Casimir bounds for Mn₈ as a pair of butterflies linked at the wing tips

All 8 sites are Mn³⁺ (s = 2). H = Σ J Sᵢ·Sⱼ over 12 bonds (model values, cm⁻¹):
J = 10 on 1–3, 1–4, 2–3, 2–4, 5–7, 5–8, 6–7, 6–8
J = −4 on 1–2, 3–7, 4–8, 5–6
Bound E₀, the lowest of its 390,625 energies, by splitting H into solvable pieces.

Bounds are rounded outwards (lower ones down, upper ones up). Gaps, the slack and its shares come from the printed numbers.

If H is a sum of pieces, E₀ is at least the sum of their lowest eigenvalues. S(A) sums the spins on the sites A, so S(A)² = Σ s(s+1) + 2Σ Sᵢ·Sⱼ. Two such spins of sizes a and b, coupled to c (written a ⊗ b → c), have S(A)·S(B) = [c(c+1) − a(a+1) − b(b+1)]/2. Images are under the 16 symmetries generated by (3 4)(7 8), (5 6), (1 2) and (1 5)(2 6)(3 7)(4 8).

Minimizing each bond, E₀ ≥ −4×4×2×2 − 8×10×2×(2 + 1) = −544. That would need S₁·S(3,4) = −2×6 = −12, below its minimum −10.

A star is a site with some of its neighbours. A linear program shares the couplings among stars:
  10 S₃·S(1,2) ≥ −10×2×(4 + 1) = −100; likewise S₄·S(1,2), S₇·S(5,6) and S₈·S(5,6)
  −4 S₁·S₂ ≥ −4×2×2 = −16; likewise S₅·S₆
  −4 S₃·S₇ ≥ −4×2×2 = −16; likewise S₄·S₈
So E₀ ≥ −4×100 − 2×16 − 2×16 = −464. Triangles such as S(1,2,3)² gain nothing. Bicliques such as S(1,2)·S(3,4) gain nothing.

Any state's mean energy bounds E₀ from above. A collinear state with 3, 4, 7, 8 down satisfies every bond and gives −8×40 − 4×16 = −384. In a coupled state Sᵢ acts as gᵢS(A) (projection theorem), with g = 1 at first. Joining A to B adds the energy K times the product S(A)·S(B), where K = Σ J gᵢgⱼ over the bonds between them:
  Align S(1,2) to 4: g = 1/2, inner bonds −4×4 = −16.
  Align S(3,4) to 4: g = 1/2.
  Align S(5,6) to 4: g = 1/2, inner bonds −4×4 = −16.
  Align S(7,8) to 4: g = 1/2.
  S(5,6) with S(7,8), 4 ⊗ 4 → 0: product (0 − 20 − 20)/2 = −20, K = 4×10×(1/2)×(1/2) = 10, energy −200.
  S(1,2) with S(3,4), 4 ⊗ 4 → 0: product (0 − 20 − 20)/2 = −20, K = 4×10×(1/2)×(1/2) = 10, energy −200.
So E₀ ≤ −2×16 − 2×200 = −432, with S = 0.

method | certified E₀ | relative gap to −448.49
12 bonds | ≥ −544.00 | 21%
+ 32 stars | ≥ −464.00 | 3.5%
+ 4 triangles | ≥ −464.00 | 3.5%
+ 2 bicliques | ≥ −464.00 | 3.5%
+ mixtures of S(A)², S(B)², S(A)·S(B) (<0.1 s) | ≥ −464.00 | 3.5%
SDP, ⟨O†O⟩ ≥ 0 for O linear in the spins (7 moments, <0.1 s) | ≥ −576.01 | 28%
SDP, O quadratic (67 moments, 0.1 s) | ≥ −449.47 | 0.22%
collinear | ≤ −384.00 | 14%
coupled | ≤ −432.00 | 3.7%
matrix-product state (21 multiplets kept, S = 0, 0.7 s) | ≤ −448.49 | 0

Uncertified ⟨Sᵢ·Sⱼ⟩, averaged over images, in the matrix-product state (coupled state in brackets): 4.00 (4.00) on 1–2, −4.90 (−5.00) on 1–3, 3.06 (0.00) on 3–7. The last split's slack, −448.49 + 464 = 15.51, divides among its pieces by how far their means in that state (from unrounded correlations) exceed their minima:
piece | mean | minimum | share with images
10 S₃·S(1,2) | −98.01 | −100 | 51%
−4 S₃·S₇ | −12.22 | −16 | 49%
−4 S₁·S₂ | −16 | −16 | 0%